Free energy of a three-state model with exclusions on the square lattice

Each site of the infinite square lattice is in one of the states a, b, c. Nearest neighbours may not form the pairs ac, bb or cc, in either order. The states have activities (1, 1, 2). Bound κ = lim Z^(1/N), where Z sums these weights on a rectangle of N sites with free boundaries. The free energy per site is −kT ln κ.

Bounds are rounded outwards (lower ones down, upper ones up). Gaps and percentages come from the printed numbers.

Let λₙ and μₙ be the growth factors of Z per row on an open strip and on a cylinder, with rows of n sites. Building Z column by column instead uses a matrix S that is symmetric, because the weights are mirror symmetric. Rayleigh's principle for S, with half of a strip as trial vector, gives κ^(n−m) ≥ λₙ/λₘ for odd m < n, and tr Sⁿ gives κⁿ ≤ μₙ for even n (Calkin–Wilf).

Each growth factor is the top eigenvalue of a transfer matrix T. Rows equivalent under spatial symmetry form one class. Entry (i, j) sums the weights of all rows of class j that can follow one of class i. Rows that are forbidden, or that nothing can follow, are left out.

Strip of 1, on a, b, c: T = [1 1 0; 1 0 2; 0 1 0], so λ₁ = 2.
Strip of 2, on aa, ab, bc: T = [1 2 0; 1 1 2; 0 1 2] has the characteristic factor x³ − 4x² + x + 4, so λ₂ ≈ 3.3429. Closing it changes nothing, so μ₂ = λ₂.
Strip of 3, on aaa, aab, aba, abc, bab, bcb, cbc: T = [1 2 1 0 1 0 0; 1 1 1 2 0 0 0; 1 2 0 0 1 2 0; 0 1 0 0 1 2 0; 1 0 1 4 0 0 4; 0 0 1 4 0 0 4; 0 0 0 0 1 2 0] maps (30, 27, 39, 29, 49, 44, 24) to (172, 154, 221, 164, 281, 251, 137), so 164/29 ≤ λ₃ ≤ 281/49. Numerically, λ₃ ≈ 5.6972.
Cylinder of 3, on aaa, aab: T = [1 3; 1 2], so μ₃ = (3 + √13)/2 ≈ 3.3028.
Strip of 4, on aaaa, aaab, aaba, aabc, abab, abcb, baab, babc, bcbc: T = [1 2 2 0 2 0 1 0 0; 1 1 2 2 1 0 0 2 0; 1 2 1 0 1 2 1 0 0; 0 1 0 0 1 2 1 0 0; 1 1 1 2 1 2 0 2 4; 0 0 1 2 1 2 0 2 4; 1 0 2 4 0 0 0 0 0; 0 1 0 0 1 2 0 2 4; 0 0 0 0 1 2 0 2 4] maps (18, 20, 19, 13, 35, 31, 11, 29, 27) to (177, 195, 185, 128, 346, 308, 108, 283, 263), so 185/19 ≤ λ₄ ≤ 308/31. Numerically, λ₄ ≈ 9.8120.
Cylinder of 4, on aaaa, aaab, abab, abcb, bcbc: T = [1 4 2 0 0; 1 3 1 2 0; 1 2 1 4 4; 0 1 1 4 4; 0 0 1 4 4] maps (18, 19, 38, 34, 32) to (170, 181, 358, 321, 302), so 358/38 ≤ μ₄ ≤ 181/19. Numerically, μ₄ ≈ 9.4429.
Cylinder of 6, on aaaaaa, aaaaab, aaabab, aaabcb, aabaab, ababab, ababcb, abcbcb, bcbcbc: T = [1 6 6 0 3 2 0 0 0; 1 5 4 2 2 1 2 0 0; 1 4 3 4 1 1 4 4 0; 0 1 2 4 1 1 4 4 0; 1 4 2 4 2 0 0 0 0; 1 3 3 6 0 1 6 12 8; 0 1 2 4 0 1 6 12 8; 0 0 1 2 0 1 6 12 8; 0 0 0 0 0 1 6 12 8] maps (12, 13, 22, 20, 7, 51, 47, 45, 43) to (345, 364, 636, 563, 202, 1454, 1354, 1279, 1217), so 364/13 ≤ μ₆ ≤ 636/22. Numerically, μ₆ ≈ 28.482.

Each eigenvalue lies between a Rayleigh quotient and the largest ratio (Tv)ᵢ/vᵢ of a positive vector (Collatz–Wielandt), and what follows uses those enclosures unrounded, or the exact values. The table takes the best m, and gives the least gap so far in ln κ over the estimated entropy, Δ ≈ 0.35 per site.
n | m | κ ≥ | κ ≤ | gap/Δ | time
2 | 1 | 1.6714 | 1.8284 | 26% | <0.01 s
3 | 1 | 1.6877 | – | 23% | <0.01 s
4 | 3 | 1.7222 | 1.7530 | 5.1% | <0.01 s
5 | 3 | 1.7279 | – | 4.1% | <0.01 s
6 | 5 | 1.7400 | 1.7476 | 1.2% | 0.01 s
7 | 5 | 1.7417 | – | 0.97% | <0.01 s
8 | 7 | 1.7451 | 1.7470 | 0.31% | 0.07 s
9 | 7 | 1.7455 | – | 0.25% | 0.07 s
10 | 9 | 1.74637 | 1.74683 | 0.075% | 1 s
11 | 9 | 1.74648 | – | 0.057% | 1 s
12 | 11 | 1.74669 | 1.74681 | 0.020% | 11 s

Parity matters here: μ₃^(1/3) = 1.489 is below κ. In ln κ, the row n = 4 lies 4.0% of Δ below the best lower bound and 1.0% above the best upper one, whereas the naive λ₄^(1/4) = 1.770 lies 3.8% above the upper.

Altogether 0.557722 ≤ ln κ ≤ 0.557792. Averaging each interaction independently, like Pauling, gives κ ≈ 4 × (7/16)² = 0.76563, whose logarithm lies 236% of Δ below the lower bound.